A Delsarte–Yudin test of a Reed–Solomon code of length 6 and dimension 2 over GF(5) with all antipodes as a ground state of 1/(r² + 1)² on S²³

N = 50 classical particles lie on the unit sphere in ℝ²⁴, and r is the chord between two. The energy E sums 1/(r² + 1)² over all 1225 pairs, and E₀ is its minimum. The candidate is the values of all polynomials of degree below 2 over GF(5) at 5 fixed points, followed by the coefficient of degree 1, with each symbol replaced by a vertex of a regular simplex in ℝ⁴ centred at 0 and the whole vector normalized, together with their negatives.

Bounds are rounded outwards (lower ones down, upper ones up). Unlike other decimals, differences from a bound (also as percentages) use its printed value.

Words that differ in w places have the inner product 1 − (5/24)w. Any 2 symbols determine a word, so inclusion–exclusion counts its partners as 24 at w = 5. The negatives repeat each count with the opposite sign.

With t = x·y = 1 − r²/2, a pair has f(t) = 1/(3 − 2t)². The zonal polynomials of S²³ are P₁ = t, P₂ = (24t² − 1)/23, P₃ = (26t³ − 3t)/23, P₄ = (728t⁴ − 156t² + 3)/575, … Decimals are calculated from unrounded values, and then rounded.
t | partners n | f | P₂ | P₃ | P₄
−1 | 1 | 1/25 | 1 | −1 | 1
−1/24 | 24 | 144/1369 | −1/24 | 37/6912 | 197/41472
1/24 | 24 | 144/1225 | −1/24 | −37/6912 | 197/41472
So E/N = ½ Σ n f = 1806389/670810. The candidate's structure factors S_k = 1 + Σ n P_k are S₁ = 0, S₂ = 0, S₃ = 0, S₄ = 1925/864, so it's a 3-design. Any configuration's S_k are sums of squares, and for h = Σ c_k P_k,
2E/N = 50c₀ − h(1) + Σ n (f − h) + Σ_(k≥1) c_k S_k.
A bound needs h ≤ f and c₁, c₂, … ≥ 0.

Interpolating f at its own −1, −1/24, −1/24, 1/24, 1/24 gives Newton coefficients 1/25, 2328/34225, 90432/1266325, 0.06875248, 0.06071046, and h = 0.1175828 + 0.1633778 P₁ + 0.1546064 P₂ + 0.1167626 P₃ + 0.04795126 P₄. It proves E₀/N ≥ 2.63942, and misses the candidate by (c₄S₄)/2 ≈ 0.0534.

In an ideal 3-design, the 49 partners would have Σt = −1, Σt² = 13/12, Σt³ = −1. Gauss quadrature puts them at the roots of 300t² + 276t − 1, that is at −0.9236, 0.0036, with weights 1.27, 47.73. Let h touch f nearby. The divided differences of f at −6/7, −6/7, 0, 0 are
order 0: 49/1089, 49/1089, 1/9, 1/9
order 1: 1372/35937, 28/363, 4/27
order 2: 4900/107811, 812/9801
order 3: 1568/35937
Newton's products expand as
t + 6/7 = 6/7 + P₁
(t + 6/7)² = 913/1176 + (12/7) P₁ + (23/24) P₂
(t + 6/7)²t = 1/14 + (1083/1274) P₁ + (23/14) P₂ + (23/26) P₃
So h = 75115/646866 + (71564/467181) P₁ + (74543/646866) P₂ + (18032/467181) P₃. The slack f − h = (196/107811)(t + 6/7)²t²(47 − 24t)/(3/2 − t)² is nonnegative on [−1, 1). Hence E₀/N ≥ (50c₀ − h(1))/2 = (50 × 75115/646866 − 45619/107811)/2, and
2.69146 ≤ E₀/N ≤ 2.69285.

These bounds differ by 0.00139, which is 0.71% of the 0.195 saved over random positions. Of the slack, 15.3% comes from t = −1, 36.8% from t = −1/24 and 47.9% from t = 1/24. The best of 100 numerical descents has the candidate's energy, to 0.01% of the gap, so its optimality is left open here.

Lower degrees give 2.649 (degree 1, contacts at −0.02) and 2.6898 (degree 2, contacts at −1, 0.002).